The order of the levels of a potential that changes its power

In the continuum in three dimensions, H = −∇² + V(r) (ħ = 1, mass ½), with V(r) = 4r⁴/(1 + r²). A level's label starts with its number of radial nodes plus one. In what order do the lowest levels come, and how short a proof does each step have?

Bounds are rounded outwards (lower ones down, upper ones up), and each staircase's heights away from the curve that it bounds, sometimes with an extra margin. Gaps between levels come from the printed numbers.

At a fixed energy ε, the reduced radial function obeys w″ = Qw, with Q = ℓ(ℓ + 1)/r² + (V − ε). By Sturm's theorem its zeros count the sector's levels below ε, and raising Q can only remove zeros. So a staircase above Q can prove that one level is below ε, and a staircase below Q that the next is above. The table lists consecutive levels from a validated integration, with the running number of states, not counting spin. It then gives the uncertified kinetic energy, the gap to the next level, between the middles of their intervals and relative to the lower one's kinetic energy, a separating ε, and the fewest steps found for the two staircases, with at most 60 each and round radii.

level | E between | states | ⟨T⟩ | gap | ε | steps
1s | 4.455 and 4.456 | 1 | 2.62 | 133% | 6 | 5 + 2
1p | 7.933 and 7.934 | 4 | 4.57 | 80% | 10 | 8 + 4
1d | 11.586 and 11.587 | 9 | 6.57 | 4.3% | – | none found
2s | 11.870 and 11.871 | 10 | 6.64 | 52% | 14 | 6 + 5
1f | 15.339 and 15.340 | 17 | 8.59 | 3.2% | – | none found
2p | 15.610 and 15.611 | 20 | 8.63 | 41% | 18.1 | 11 + 7
1g | 19.157 and 19.158 | 29 | 10.6 | 2.2% | – | none found
2d | 19.392 and 19.393 | 34 | 10.6 | 1.6% | – | none found
3s | 19.564 and 19.565 | 35 | 10.7 | – | – | –

Three of these pairs of staircases are written out below. On a step of height ±k², let a be k times its length. Then y = w′/w becomes k(y + k tanh a)/(k + y tanh a) for +k², and k(y − k tan a)/(k + y tan a) for −k². w starts at zero, and the last step adds a zero if it's entered with y < −k. A wall is an infinitely high step, which starts w at zero or ends the count. Each row gives the radius where a step ends, its height (proved in interval arithmetic), a, the new y and the zeros so far. The proof itself uses unrounded a and y.

For 1p < 10, Q = 2/r² − 10 + 4r⁴/(1 + r²), and a staircase above Q must give at least one zero:
r | height | a | y | zeros
0.26 | wall | – | ∞ | 0
0.48 | 19.61 | 0.9742 | 5.900 | 0
0.69 | −1.14 | 0.2242 | 2.503 | 0
1.2 | −5.18 | 1.161 | −0.7743 | 0
1.45 | −3.34 | 0.4569 | −2.113 | 0
1.75 | −0.11 | 0.09950 | −5.894 | 0
2.4 | 9.98 | 2.053 | 3.523 | 1
∞ | wall | – | – | 1

For 1d > 10, Q = 6/r² − 10 + 4r⁴/(1 + r²), and a staircase below Q must give no zeros:
r | height | a | y | zeros
0.65 | 4.7 | 1.409 | 2.443 | 0
1.6 | −2.46 | 1.490 | −0.8364 | 0
1.95 | −0.3 | 0.1917 | −1.340 | 0
∞ | 3.62 | – | k ≈ 1.903 | 0

For 2s < 14, Q = 4r⁴/(1 + r²) − 14, and a staircase above Q must give at least two zeros:
r | height | a | y | zeros
0.71 | −13.3 | 2.589 | −5.918 | 0
1.4 | −8.8 | 2.047 | −0.03385 | 1
1.65 | −6 | 0.6124 | −1.772 | 1
1.95 | −1.9 | 0.4135 | −5.451 | 1
2.6 | 9.6 | 2.014 | 3.527 | 2
∞ | wall | – | – | 2

For 1f > 14, Q = 12/r² − 14 + 4r⁴/(1 + r²), and a staircase below Q must give no zeros:
r | height | a | y | zeros
0.74 | 8.68 | 2.180 | 3.022 | 0
0.99 | 0.18 | 0.1061 | 1.750 | 0
1.8 | −2.72 | 1.336 | −0.9462 | 0
2.15 | −0.4 | 0.2214 | −1.641 | 0
∞ | 3.79 | – | k ≈ 1.947 | 0

For 2p < 18.1, Q = 2/r² − 18.1 + 4r⁴/(1 + r²), and a staircase above Q must give at least two zeros:
r | height | a | y | zeros
0.185 | wall | – | ∞ | 0
0.34 | 40.4 | 0.9852 | 8.415 | 0
0.48 | −0.7 | 0.1171 | 3.809 | 0
0.63 | −9.2 | 0.4550 | 1.440 | 0
1.3 | −12.6 | 2.378 | 7.906 | 1
1.65 | −9.3 | 1.067 | 0.4151 | 1
1.85 | −6.9 | 0.5254 | −1.015 | 1
2.05 | −4 | 0.4000 | −2.368 | 1
2.3 | 0.1 | 0.07906 | −5.727 | 1
2.95 | 13.4 | 2.379 | 3.957 | 2
∞ | wall | – | – | 2

For 1g > 18.1, Q = 20/r² − 18.1 + 4r⁴/(1 + r²), and a staircase below Q must give no zeros:
r | height | a | y | zeros
0.84 | 11.41 | 2.837 | 3.401 | 0
1.05 | 2.35 | 0.3219 | 2.294 | 0
1.25 | −1.49 | 0.2441 | 1.355 | 0
1.85 | −3 | 1.039 | −0.6822 | 0
2.1 | −1.67 | 0.3231 | −1.354 | 0
2.4 | 0.81 | 0.2700 | −1.851 | 0
∞ | 5 | – | k ≈ 2.236 | 0